Sturmian bounds for H₆⁵⁺ as a piece of the triangular lattice

Nuclei 1–6, each of charge 1, are fixed in the xy plane at (0,1), (1,0), (1,2), (3,0), (4,1) and (6,1), with x in units of 1 and y in units of √3. An electron in ℝ³, at distances r₁, …, r₆ from them, has H = −½Δ − 1/r₁ − … − 1/r₆ in atomic units. We enclose its ground energy E.

Bounds are rounded outwards (lower ones down, upper ones up), and the ratios Mv/v up for E's lower bound and down for its upper one. Gaps and percentages of −E come from the printed bounds.

The point group is Cs, and no two sites are equivalent. The table gives the distances Rᵢⱼ, the potential of the other charges Zⱼ, and ⟨H⟩ (rounded up) in each nucleus's own 1s orbital. Distances, overlaps and matrices are shown rounded, but used unrounded.
site | to 1 | to 2 | to 3 | to 4 | to 5 | to 6 | Σ Zⱼ/Rᵢⱼ | 1s energy
1 | 0 | 2 | 2 | 3.46 | 4 | 6 | 1.71 | −2.14
2 | 2 | 0 | 3.46 | 2 | 3.46 | 5.29 | 1.77 | −2.20
3 | 2 | 3.46 | 0 | 4 | 3.46 | 5.29 | 1.52 | −1.98
4 | 3.46 | 2 | 4 | 0 | 2 | 3.46 | 1.83 | −2.26
5 | 4 | 3.46 | 3.46 | 2 | 0 | 2 | 1.83 | −2.26
6 | 6 | 5.29 | 5.29 | 3.46 | 2 | 0 | 1.33 | −1.80
Site 4 gives E ≤ −2.26, and merging all 6 units of charge gives E ≥ −18.

In the inner product of −½Δ + k²/2, k/rᵢ = Σₙ Pᵢₙ/n, where Pᵢₙ projects on the n² Sturmians of shell n about site i (hydrogen orbitals, all with exponent k). So H ≥ −k²/2 exactly when K = Σ ZᵢPᵢₙ/n is at most k (Birman–Schwinger). Past shell N, replacing 1/n by 1/(N+1) raises K and gives a lower bound on E, while replacing it by 0 gives an upper bound. As Σₙ Pᵢₙ = 1, either leaves a finite matrix.

For N = 1, K ≤ 3 + ½Σ ZᵢPᵢ₁, and that sum's nonzero eigenvalues are those of Mᵢⱼ = S(Rᵢⱼ)Zⱼ, with the overlap S(R) = (1+kR)e^(−kR). For a positive v, the top one lies between the least and greatest (Mv)ᵢ/vᵢ (Collatz–Wielandt). At k = 3.55, S(2) = 0.0067 and the rest are under 0.0005. With v = 1 the greatest ratio is 1.014. So K ≤ 3 + 1.014/2 ≤ 3.55, and E ≥ −6.30125.
For the upper bound, K ≥ Σ ZᵢPᵢ₁. At k = 1.45, S(2) = 0.215, S(3.46) = 0.040, S(4) = 0.021, S(5.29) = 0.0040 and S(6) = 0.0016. Here are M and a v:
M | 1 | 2 | 3 | 4 | 5 | 6 | v | Mv/v
1 | 1 | 0.215 | 0.215 | 0.040 | 0.021 | 0.002 | 7 | 1.465
2 | 0.215 | 1 | 0.040 | 0.215 | 0.040 | 0.004 | 8 | 1.463
3 | 0.215 | 0.040 | 1 | 0.021 | 0.040 | 0.004 | 5 | 1.455
4 | 0.040 | 0.215 | 0.021 | 1 | 0.215 | 0.040 | 8 | 1.469
5 | 0.021 | 0.040 | 0.040 | 0.215 | 1 | 0.215 | 7 | 1.462
6 | 0.002 | 0.004 | 0.004 | 0.040 | 0.215 | 1 | 4 | 1.470
So K reaches 1.455 ≥ 1.45, and E ≤ −1.05125.

More shells, with k tuned, give these bounds in interval arithmetic. Only functions invariant under Cs are needed, as the ground state is positive.
N | functions | tail 6/(N+1) | lower | upper | gap/(−E) | time
1 | 6 | 3 | −6.15 | −1.06 | 203% | 30 ms
2 | 24 | 2 | −3.68 | −1.49 | 87% | 30 ms
3 | 60 | 3/2 | −2.90 | −1.90 | 40% | 20 ms
4 | 120 | 6/5 | −2.66 | −2.19 | 19% | 40 ms
6 | 336 | 6/7 | −2.546 | −2.447 | 3.9% | 0.1 s
8 | 720 | 2/3 | −2.528 | −2.495 | 1.3% | 0.4 s
11 | 1716 | 1/2 | −2.522 | −2.509 | 0.52% | 2.8 s
From N = 6 to 11 the gap falls like N^−3.3. The upper bound passes site 4's −2.26 by N = 6. An uncertified Ritz calculation in 294 Gaussians gives −2.517.

A cut only misprices the weight beyond it. Here, uncertified, are the N = 11 trial state's weights ⟨Pᵢₙ⟩ in percent, the Gaussians' ⟨1/rᵢ⟩ = −∂E/∂Zᵢ, and the same derivative of the N = 2 lower bound.
site | n=1 | 2 | 3 | 4 | 5 | 6 | 7 | n>7 | ⟨1/rᵢ⟩ | at N=2
1 | 8.6 | 14.1 | 20.4 | 22.0 | 17.0 | 9.9 | 3.5 | 4.5 | 0.466 | 1.15
2 | 18.7 | 24.8 | 24.9 | 17.6 | 7.8 | 2.8 | 1.2 | 2.2 | 0.636 | 1.32
3 | 2.5 | 6.6 | 15.5 | 25.0 | 26.1 | 14.6 | 3.9 | 5.8 | 0.353 | 0.927
4 | 27.2 | 29.4 | 22.8 | 12.6 | 4.3 | 1.8 | 0.5 | 1.4 | 0.739 | 1.32
5 | 16.7 | 20.1 | 23.1 | 20.2 | 11.3 | 4.6 | 1.4 | 2.6 | 0.585 | 1.14
6 | 0.9 | 3.5 | 10.6 | 19.0 | 21.2 | 17.6 | 12.2 | 15.0 | 0.291 | 0.912
So ⟨−½Δ⟩ ≈ −2.517 + 0.466 + 0.636 + 0.353 + 0.739 + 0.585 + 0.291 ≈ 0.55. Cutting only some sites from 8 shells to 2 drops the lower bound from −2.528 to −2.756 for {6} (9.1% of −E), −2.706 for {3} (7.1%), −2.681 for {1} (6.1%), −2.640 for {5} (4.5%), −2.613 for {2} (3.4%) and −2.587 for {4} (2.4%).

Changing the charge of {3}, at N = 8:
charge | E
0.25 | [−2.289, −2.262]
0.5 | [−2.365, −2.336]
0.75 | [−2.444, −2.413]
1 | [−2.528, −2.495]
1.25 | [−2.630, −2.589]
1.5 | [−2.824, −2.724]
E is concave in it, with slope −⟨1/r₃⟩. So the chords from 1 to 0.25 and 1.25 prove 0.27 ≤ ⟨1/r₃⟩ ≤ 0.540.